A one-dimensional cluster A₆B with contact forces

The real line holds six bosons A of mass 4 and one particle B of mass 3. H = Σpᵢ²/2mᵢ + Σgᵢⱼδ(xᵢ − xⱼ) over 21 pairs (ħ = 1), where g(AA) = −1 and g(AB) = −2. Is A₆B stable, and where is the bottom E of its spectrum?

Decimal bounds, including those on the margin of stability, are rounded outwards (lower ones down, upper ones up). Percentages come from the printed bounds.

A pair of reduced mass μ has the cusp exp(−κ|x|), with κ = −μg: κ(AA) = 1 × 2 = 2 and κ(AB) = 2 × 12/7 = 24/7. So A₂ is bound at −½ × 2 × 1 = −1 and AB is bound at −½ × 24/7 × 2 = −24/7.

Hall–Post: the internal kinetic energy is the sum of the pairs' relative ones with weights (mᵢ + mⱼ)/27, and each weight divides that pair's energy. That gives E ≥ −15 × 1/(8/27) − 6 × (24/7)/(7/27) = −50949/392 ≥ −129.9720.

Barta: E is at least the least Hψ/ψ of any positive ψ. The product ψ of the 21 cusps cancels every δ, and decays in each gap at the rate a = Σκ of the pairs spanning it. With vᵢ = −∂ᵢ ln ψ/mᵢ, the four orderings up to reflection have
ordering | a | v | Hψ/ψ = −Σ½mv² | probability
AAAAAAB | 94/7, 160/7, 198/7, 208/7, 190/7, 144/7 | −47/14, −33/14, −19/14, −5/14, 9/14, 23/14, 48/7 | −2209/98 − 1089/98 − 361/98 − 25/98 − 81/98 − 529/98 − 3456/49 = −5603/49 | 0.1884
AAAAABA | 94/7, 160/7, 198/7, 208/7, 190/7, 94/7 | −47/14, −33/14, −19/14, −5/14, 9/14, 32/7, 47/14 | −2209/98 − 1089/98 − 361/98 − 25/98 − 81/98 − 1536/49 − 2209/98 = −4523/49 | 0.2887
AAAABAA | 94/7, 160/7, 198/7, 208/7, 160/7, 94/7 | −47/14, −33/14, −19/14, −5/14, 16/7, 33/14, 47/14 | −2209/98 − 1089/98 − 361/98 − 25/98 − 384/49 − 1089/98 − 2209/98 = −3875/49 | 0.3428
AAABAAA | 94/7, 160/7, 198/7, 198/7, 160/7, 94/7 | −47/14, −33/14, −19/14, 0, 19/14, 33/14, 47/14 | −2209/98 − 1089/98 − 361/98 − 361/98 − 1089/98 − 2209/98 = −3659/49 | 0.1801
The least value, in AAAAAAB, proves E ≥ −5603/49 ≥ −114.3470. The probabilities go as 1/Πa, halved for AAABAAA with no separate mirror image, and averaging with their unrounded values gives E ≤ −19259/217 ≤ −88.7511.

The v need not be a gradient. Squaring ∂ᵢ + mᵢvᵢ proves E ≥ −max Σ½mv² whenever the separation speeds of two neighbours, before and after their exchange, add up to at least −2g: 2 for AA and 4 for AB. The optimum rounds to this, with v reversed and negated in mirror images.
ordering | v | Σ½mv²
AAAAAAB | −3.21, −2.21, −1.21, −0.21, 0.79, 1.79, 5.72 | 90.1268
AAAAABA | −3.35, −2.35, −1.35, −0.35, 0.65, 3.81, 3.88 | 90.10795
AAAABAA | −3.48, −2.48, −1.48, −0.48, 1.91, 2.75, 3.75 | 90.08535
AAABAAA | −3.61, −2.61, −1.61, 0, 1.61, 2.61, 3.61 | 89.7452
In AAAABAA, for instance, AA has 2 × 1 = 2, AB has 2.39 + 1.61 = 4 with AAABAAA and BA has 0.84 + 3.16 = 4 with AAAAABA. Hence E ≥ −90.1268.

For an upper bound, let the rate in a gap depend freely on the two groups that it separates: a = 14.1 for A–A₅B, 17.9 for B–A₆, 23.8 for A₂–A₄B, 26.1 for AB–A₅, 29.1 for A₃–A₃B and 29.8 for A₂B–A₄.
ordering | probability | v | Σ½mv² | contacts Σga
AAAAAAB | 0.2286 | −3.525, −2.425, −1.325, −0.175, 0.925, 2.05, 179/30 | 103.7 | −14.1 − 23.8 − 29.1 − 29.8 − 26.1 − 35.8 = −158.7
AAAAABA | 0.2902 | −3.525, −2.425, −1.325, −0.175, 0.925, 4, 3.525 | 90.75 | −14.1 − 23.8 − 29.1 − 29.8 − 52.2 − 28.2 = −177.2
AAAABAA | 0.3182 | −3.525, −2.425, −1.325, −0.175, 2, 2.425, 3.525 | 82.80 | −14.1 − 23.8 − 29.1 − 59.6 − 47.6 − 14.1 = −188.3
AAABAAA | 0.1630 | −3.525, −2.425, −1.325, 0, 1.325, 2.425, 3.525 | 80.25 | −14.1 − 23.8 − 58.2 − 58.2 − 23.8 − 14.1 = −192.2
The unrounded entries give E ≤ −89.4798, and sums of 3, 8 and 24 such functions, which lack in–out correlation between identical particles, give −89.5039, −89.5333 and −89.5539 (1.3 s).

Against E ≤ −89.5539, relative gaps are 45% for Hall–Post, 28% for Barta and 0.56% for the unrounded v, whose bound is −90.0512 (20 ms). Uncertified, the optimum's multipliers (and the trial state) give probability 0.299 (0.316) to AAAABAA, 0.288 (0.291) to AAAAABA and 0.261 (0.233) to AAAAAAB, the trial state's three likeliest orderings, while ⟨δ⟩ is 6.21 (6.28) for AA and 7.24 (7.07) for AB.

The same bound on the fragments gives thresholds of at least −60.1838 for A + A₅B, at least −38.5833 for A₂ + A₄B, −35 for B + A₆, at least −25.2524 for A₃ + A₃B, −164/7 for AB + A₅ and at least −20.1963 for A₂B + A₄. So A₆B is stable, by at least 29.3701, or about 33% of |E|.